A waveguide of width 2 with one bulge

x | 0 | 4 | 5 | 6 | 7 | 9 | 11 | 17 | 19
ceiling | 2 | 2 | 1 | 1 | −1 | 1 | 0 | −2 | −4
floor | 0 | 1 | −1 | −1 | −2 | −3 | −3 | −5 | −6

Two hard walls run straight between these heights, and level beyond them. Bound the eigenvalues λₙ of −∇² below the continuum.

Bounds are rounded outwards (lower ones down, upper ones up), and all levels with the potential V are rounded down. Gaps and percentages come from the printed numbers.

The continuum's edge is π²/4 = 2.467401. A cross-section of width w costs at least V = π²/w², so the lowest level of −f″ + Vf is a lower bound. Trial states f(x) times the local transverse ground state instead see W = V + (π²(a² + ab + b²)/3 + (a − b)²/4)/w², where a and b are the floor's and ceiling's slopes. So every level of −f″ + Wf is an upper bound (Born–Huang).

x | w | a, b | Ww²
0 to 4 | 2 to 1 | 1/4, 0 | 49π²/48 + 1/64 = 10.09
4 to 5 | 1 to 2 | −2, −1 | 10π²/3 + 1/4 = 33.15
5 to 6 | 2 | 0, 0 | π² = 9.870
6 to 7 | 2 to 1 | −1, −2 | 10π²/3 + 1/4 = 33.15
7 to 9 | 1 to 4 | −1/2, 1 | 5π²/4 + 9/16 = 12.90
9 to 11 | 4 to 3 | 0, −1/2 | 13π²/12 + 1/16 = 10.75
11 to 17 | 3 | −1/3, −1/3 | 10π²/9 = 10.97
17 to 19 | 3 to 2 | −1/2, −1 | 19π²/12 + 1/16 = 15.69

At the energy edge − κ², the solution that decays on the left starts with f′/f = κ. By Sturm, a level lies lower exactly if f has a node or ends with f′/f < −κ. In unit steps, integrate with each step's least V at κ = 1.3, and with its largest W at κ = 1. The integration carries unrounded values.

to x | w there | least V | f′/f | largest W | f′/f
1 | 7/4 | 2.467 | 1.300 | 3.295 | 1.325
2 | 3/2 | 3.223 | 1.551 | 4.485 | 1.723
3 | 5/4 | 4.386 | 1.891 | 6.458 | 2.227
4 | 1 | 6.317 | 2.349 | 10.091 | 2.934
5 | 2 | 2.467 | 1.357 | 33.149 | 5.6
6 | 2 | 2.467 | 1.304 | 2.467 | 1.209
7 | 1 | 2.467 | 1.300 | 33.149 | 5.6
8 | 5/2 | 1.579 | 0.952 | 12.900 | 3.383
9 | 4 | 0.617 | 0.390 | 2.064 | 1.011
10 | 7/2 | 0.617 | 0.156 | 0.878 | 0.119
11 | 3 | 0.806 | 0.159 | 1.195 | −0.160
12 | 3 | 1.097 | 0.392 | 1.218 | −0.524
13 | 3 | 1.097 | 0.503 | 1.218 | −1.859
14 | 3 | 1.097 | 0.544 | 1.218 | node
15 | 3 | 1.097 | 0.558 | 1.218 | –
16 | 3 | 1.097 | 0.563 | 1.218 | –
17 | 3 | 1.097 | 0.564 | 1.218 | –
18 | 5/2 | 1.097 | 0.565 | 2.510 | –
19 | 2 | 1.579 | 0.830 | 3.922 | –

The first ends above −1.3 with no node, so no level is below 0.7774. The second has a node, so λ₁ ≤ 1.468. These and finer steps give these levels, where with V only the first is a bound:

step | levels with V | with W
1 | 0.9693, 1.238, 1.551, 1.939, 2.363 | 1.301, 1.576, 2.065
1/4 | 1.059, 1.278, 1.639, 2.101 | 1.236, 1.479, 1.931
1/32 | 1.083, 1.294, 1.665, 2.143 | 1.211, 1.460, 1.903

Cutting off a lead 1.5 widths down with a Robin wall of coefficient κ leaves a tail that costs at least its threshold minus κ². So λₙ is at least the smaller of that and the cut region's n-th level, which finite elements bound by Lehmann–Goerisch. The same functions, with tails that decay at the rate κ, give upper bounds. Binding is the edge minus the upper bound.

n | κ | lower | upper | binding/edge | gap/binding
1 | 1.133 | 1.18335 | 1.18336 | 52.0% | 0.00078%
2 | 1.018 | 1.43008 | 1.43009 | 42.0% | 0.00096%
3 | 0.7935 | 1.83751 | 1.83752 | 25.5% | 0.0016%
4 | 0.339 | 2.35241 | 2.35243 | 4.66% | 0.017%

Neumann cuts at x = 0 and 19 leave level 5 at or above 2.825, so exactly four levels lie below the edge. Of the binding energies of the first four, in steps of 1/32, V gives 108%, 113%, 127% and 282%, and W gives 98%, 97%, 90% and nothing.